Free energy of the spin-½ Kitaev–Heisenberg model on the hyperhoneycomb lattice at T = 16

The infinite hyperhoneycomb lattice has sites A, B, C and D in each cell (x,y,z). With a bare letter meaning cell 0, the bonds of type 1 are the translates of A–B and C–D; those of type 2 are the translates of A–B(0,−1,0) and C–D(−1,0,0); those of type 3 are the translates of A–D(0,0,−1) and B–C. Each site has Pauli matrices X, Y, Z, and H is the sum of 5 XᵢXⱼ + YᵢYⱼ + ZᵢZⱼ over bonds of type 1, XᵢXⱼ + 5 YᵢYⱼ + ZᵢZⱼ over bonds of type 2 and XᵢXⱼ + YᵢYⱼ + 5 ZᵢZⱼ over bonds of type 3. Bound f = −T ln tr e^(−H/T) per site.

Bounds are rounded outwards (lower ones down, upper ones up). Gaps and their scale Δ come from the printed numbers, and Δ is rounded up.

Cover the lattice with copies of a tile of N sites. The product of their Gibbs states gives Nf ≤ −T ln tr e^(−H_tile/T) + ⟨cut bonds⟩ (Gibbs–Bogoliubov). For a lower bound, put bonds related by H's symmetries in one class, and divide each coupling in the tile by the share of its class that the tiles keep. H is then the mean of that tiling's symmetric images, and as f is concave in H, Nf is at least the scaled tile's free energy.

The tile 1 = A, 2 = B, 3 = C, 4 = D has these levels.
even number of ↓: the characteristic polynomial has the factor E⁴ − 270E² + 360E + 13941, and the levels are −15.295, −5 − 2√2, −7.214, −5 + 2√2, 3, 7, 10.678, 11.831
odd number of ↓: −1 − 2√34, 1 − 2√29, −1 − 2√10, 1 − 2√5, −1 + 2√10, 1 + 2√5, −1 + 2√34, 1 + 2√29
With them unrounded, the trace is e^(0.96) + e^(0.79) + e^(0.61) + e^(0.49) + e^(0.46) + … ≈ 18.7035, and the cut bonds average zero, so f ≤ −11.7148. Scaling 1–2, 2–3, 3–4 by 2 makes the trace e^(1.91) + e^(1.58) + e^(1.22) + e^(0.98) + e^(0.92) + … ≈ 28.611, so f ≥ −13.4152.

These are the bounds from the most compact tiles found, with times that leave out that search.
N | bonds kept | f ≥ | f ≤ | time
4 | 3 of 6 | −13.4152 | −11.7148 | 0.01 s
8 | 7 of 12 | −13.0951 | −11.8117 | 0.03 s

Now order the sites by z, then y, then x, then letter. Give each a shield, a few earlier sites, and let h be its bonds to earlier sites. By strong subadditivity, f is at least the mean over sites of ⟨h⟩ − T[S(site and shield) − S(shield)]. Each term alone is at least −T ln λmax(R), where R is e^(−h/T) traced over the site.
A has the earlier neighbours B(0,−1,0), D(0,0,−1), and R has eigenvalues 2.121, 2.230 (×2), 2.300. Its shield then grows by D(−1,0,0), D(0,1,−1).
B has the earlier neighbour A, and R = 2.109. Its shield then grows by D(−1,0,0), D(0,1,−1), D(0,2,−1).
C has the earlier neighbours B, D(−1,0,0), and R has eigenvalues 2.121, 2.230 (×2), 2.300. Its shield then grows by D(0,−1,0), D(1,1,−1).
D has the earlier neighbour C, and R = 2.109. Its shield then grows by D(0,−1,0), D(1,1,−1), B(1,−1,0).
So −4 ln(2.300 × 2.109 × 2.300 × 2.109) gives f ≥ −12.64. The Markov entropy decomposition instead minimizes that mean over density matrices that agree wherever their images under H's symmetries overlap, with shields grown to k sites. Its gap to the best tiling's f ≤ −11.8117 is given relative to Δ = 1.27, the most that the best lower bound lets f lie below −T ln 2.
k | unknown averages | f ≥ | gap/Δ | time
1 | 8 | −12.3948 | 46% | 0.08 s
2 | 15 | −12.3567 | 43% | 0.08 s
3 | 119 | −12.3524 | 43% | 0.2 s
4 | 469 | −12.3521 | 43% | 0.7 s

These are some uncertified averages in the density matrices that attain those bounds, with a dash where none of them holds the sites.
average | k = 1 | k = 2 | k = 4
⟨XX⟩ on A, B | −0.301 | −0.302 | −0.301
⟨YY⟩ on A, B | −0.089 | −0.082 | −0.080
⟨ZZ⟩ on A, B | −0.117 | −0.085 | −0.081
⟨XX⟩ on A, D(0,0,−1) | −0.120 | −0.085 | −0.079
⟨ZZ⟩ on A, D(0,0,−1) | −0.297 | −0.297 | −0.296
⟨XX⟩ on B(0,−1,0), D(0,0,−1) | 0.092 | 0.037 | 0.005
⟨XX⟩ on A, D(−1,0,0) | – | −0.113 | −0.001
⟨XX⟩ on D, D(0,−1,0) | – | 0 | 0.0001
⟨XX⟩ on C, D(0,−1,0) | – | 0 | −6×10⁻⁵

For comparison, the high-temperature series −T ln 2 − (81/4)T⁻¹ − (15/2)T⁻² + (3339/8)T⁻³ is no bound. It is set beside the bounds on f here.
T | k = 3 ≥ | tiles ≤ | series
64 | −44.680 | −44.546 | −44.678
32 | −22.817 | −22.549 | −22.808
16 | −12.353 | −11.811 | −12.283
8 | −7.945 | −6.861 | −7.378
4 | −6.754 | −4.845 | −1.782